Ge–D stretches of germylsilane, deuterated, with 2 quanta

In germylsilane (SMILES [SiH3][GeH3]), take 3 Ge–D bonds that share their Ge atom (with D in place of H), namely those of the GeD₃ group, and no other motion. With Δrᵢ a bond's extension and Morse parameters a = 1.45 Å⁻¹, let xᵢ = aᵢΔrᵢ ∈ ℝ, pᵢ = −i∂/∂xᵢ and yᵢ = 1 − exp(−xᵢ). Masses, angles and B3LYP/def2-SVP force constants, rounded, give in cm⁻¹

H = 18.1(p₁² + p₂² + p₃²) − 0.3(p₁p₂ + p₁p₃ + p₂p₃) + 31600(y₁² + y₂² + y₃²) + 110(y₁y₂ + y₁y₃ + y₂y₃).

With eigenvalues E₀ ≤ E₁ ≤ … counted by multiplicity, enclose the cluster E₄ to E₉, in which the bonds share 2 quanta. All claims are about this model, not about experiment.

Bounds, including derived ones and the highest Ritz value, are rounded outwards (lower ones down, upper ones up), and the fraction paid for each cross term is rounded up. Percentages come from the printed numbers.

Uncoupled, the Morse levels are 1512.561(v + ½) − 18.1(v + ½)². In products of those states the cluster's diagonal energies are 5172.0 for |200⟩, |020⟩, |002⟩; 5208.2 for |110⟩, |101⟩, |011⟩. Moving one quantum gives elements such as ⟨200|H|110⟩ = −6.6 and ⟨110|H|101⟩ = −4.8; for harmonic bonds 1 and 2 with a single quantum it would be −0.15·41.78 + 55/41.78 = −5.0, where 41.78 is √(31600/18.1). The eigenvalues of this block are the usual local-mode estimate, and are not bounds.

To count levels, pay for each cross term out of its two squares (2|ab| ≤ a² + b²). That leaves 0.982 of the pᵢ² terms and 0.996 of the yᵢ² terms, so H is at least a sum of Morse oscillators with levels 1495.885(v + ½) − 17.7742(v + ½)². It gives E₄ ≥ 5115.6, which is 50.5 too low. But it has just 10 states with at most 2 quanta, and the lowest of the others, |003⟩, proves E₁₀ ≥ 6504.8.

That is 1291 above the highest Ritz value in those 10 products, 5214.05, so Temple's inequality, with that Ritz vector's variance, gives E₉ ≥ 5213.80. For the other levels it would divide by spacings inside the cluster. Lehmann's method needs only the outer gap: if (H − λ)(H − 6504.8) is negative on a j-dimensional space, then E_(10−j) > λ. The table gives the distance between Lehmann's and Ritz's bounds before rounding (but with their floating-point margins), for three levels and for the widest in the cluster, which is also given relative to the cluster's spread of 47.8.

quanta in the basis | functions | E₀ | E₄ | E₉ | widest | widest/spread | time
≤ 2 | 10 | 0.0019 | 0.40 | 0.24 | 0.40 | 0.84% | 60 ms
≤ 4 | 35 | 4.6×10⁻⁶ | 0.033 | 0.016 | 0.033 | 0.069% | 70 ms
≤ 6 | 84 | 7.2×10⁻⁸ | 0.00012 | 7.4×10⁻⁵ | 0.00012 | 0.00025% | 200 ms
≤ 8 | 165 | 7.9×10⁻⁸ | 8.5×10⁻⁷ | 5.4×10⁻⁷ | 8.5×10⁻⁷ | 1.8×10⁻⁶% | 600 ms

The best enclosures are 2255.25688 ≤ E₀ ≤ 2255.25689 and the following. The last column is the Ritz state's weight on products with all quanta in one bond, uncertified.

level | enclosure | block's eigenvalue | which is | weight
E₄ | [5166.13559, 5166.13561] | 5166.308 | too high | 0.86
E₅, E₆ | [5170.89050, 5170.89051] | 5171.029 | too high | 0.98
E₇ | [5203.97356, 5203.97357] | 5204.101 | too high | 0.14
E₈, E₉ | [5213.93920, 5213.93922] | 5214.043 | too high | 0.02

The same calculation encloses the lower clusters. The lowest 3 levels of a cluster span [14.378, 14.379] with 1 quantum and [4.7548, 4.7550] with 2. So for these Ge–D bonds the span provably shrinks from 1 to 2 quanta.

Gaps and ratios use the printed bounds unless stated. Intermediate decimals and uncertified values are each rounded from full precision.